Delsarte–Yudin bounds for 36 particles on a circle with the soft-core repulsion 1/(1 + (r/1.5)⁶)

N = 36 classical particles lie on the unit circle in ℝ², and r is the chord between two. The energy E sums 1/(1 + (r/1.5)⁶) over all 630 pairs, and E₀ is its minimum. Particles may coincide.

Bounds, including those on the energy's second difference in N, are rounded outwards (lower ones down, upper ones up). Gaps and the slack on the trial come from the printed bounds.

Write 1/(1 + (r/1.5)⁶) as f(t), with t = x·y = 1 − r²/2. For a pair at the angle θ put P_k(t) = cos kθ. By the addition theorem, each structure factor S_k = 1 + (1/18) Σ_pairs P_k(t) is a sum of squares. For h = Σ c_k P_k,
E = 648 c₀ − 18 h(1) + Σ_pairs (f − h) + 18 Σ_(k≥1) c_k S_k,
so E₀ ≥ 648 c₀ − 18 h(1) if h ≤ f and c₁, c₂, … ≥ 0. Numerically f = 0.593 + 0.482 P₁ − 0.0104 P₂ − 0.0659 P₃ − 0.0105 P₄ + 0.00936 P₅ + 0.00434 P₆ + … The negative P₂ term rules out h = f.

Linear programs find h, and interval arithmetic proves h ≤ f. The dual optimum (uncertified) gives a particle w partners at each contact point t, and its first negative S_k shows the least degree worth trying next.
degree | t (w) with w ≥ 0.01 | f(t) | lower bound | next S_k ≤ −0.002 (k ≤ 36) | seconds
1 | −0.417 (25.4), 1 (9.6) | 0.334, 1 | 325.218 | S₂ = −5.9 | 0.01
2 | −0.5 (24), 1 (11) | 0.297, 1 | 326.175824 | – | 0.02

The best of 300 descents puts the particles on 3 sites, to within r = 0.02: 3 sites holding 12. Pairs of sites lie at t = −1/2 (×3). Its S_k start 0, 0, 36, 0, 0, 36. Its verified energy gives 326.175824 ≤ E₀ ≤ 326.175825. Random positions average 373.49, so the correlation energy (the amount that the upper bound saves) is 47.31. Relative to the correlation energy, the gap is 2.0% at degree 1 and under 0.0001% at 2.

A short certificate is exactly
h = 0.531133 + 0.45169 P₁ + 0.01717 P₂,
with h ≤ f proved on 17 subintervals. It has h(1) = 0.999993 against f(1) = 1, so E₀ ≥ 326.17431. Its slack on the trial is 0.00152. From unrounded values, the S_k supply under 0.1% of that. The table shares out the rest, assigning the trial's pairs to the nearest local minimum of f − h.
t | P₁, P₂ | f | h | pairs | share of slack
−0.5 | −0.5, −0.5 | 0.296703 | 0.296703 | 432 | 8.5%
1 | 1, 1 | 1.000000 | 0.999993 | 198 | 91.5%

The same h gives E₀ ≥ 0.2655665N² − 0.4999965N for every N.
N | lower | trial's sites × occupancy | upper
34 | 289.994 | 1×12 + 2×11 | 290.169
35 | 307.819 | 2×12 + 1×11 | 307.988
36 | 326.17431 | 3×12 | 326.175825
37 | 345.060 | 1×13 + 2×12 | 345.235
38 | 364.478 | 2×13 + 1×12 | 364.648
With the best bounds for 36, this puts E₀(37) − 2E₀(36) + E₀(35) between 0.52 and 0.88.

Must particles come close? If all pairs have r ≥ r₀, h ≤ f is only needed there, and degree 36 gives E ≥ 326.2290 for r₀ = 0.02. That exceeds the upper bound, so every ground state has a pair with r < 0.02.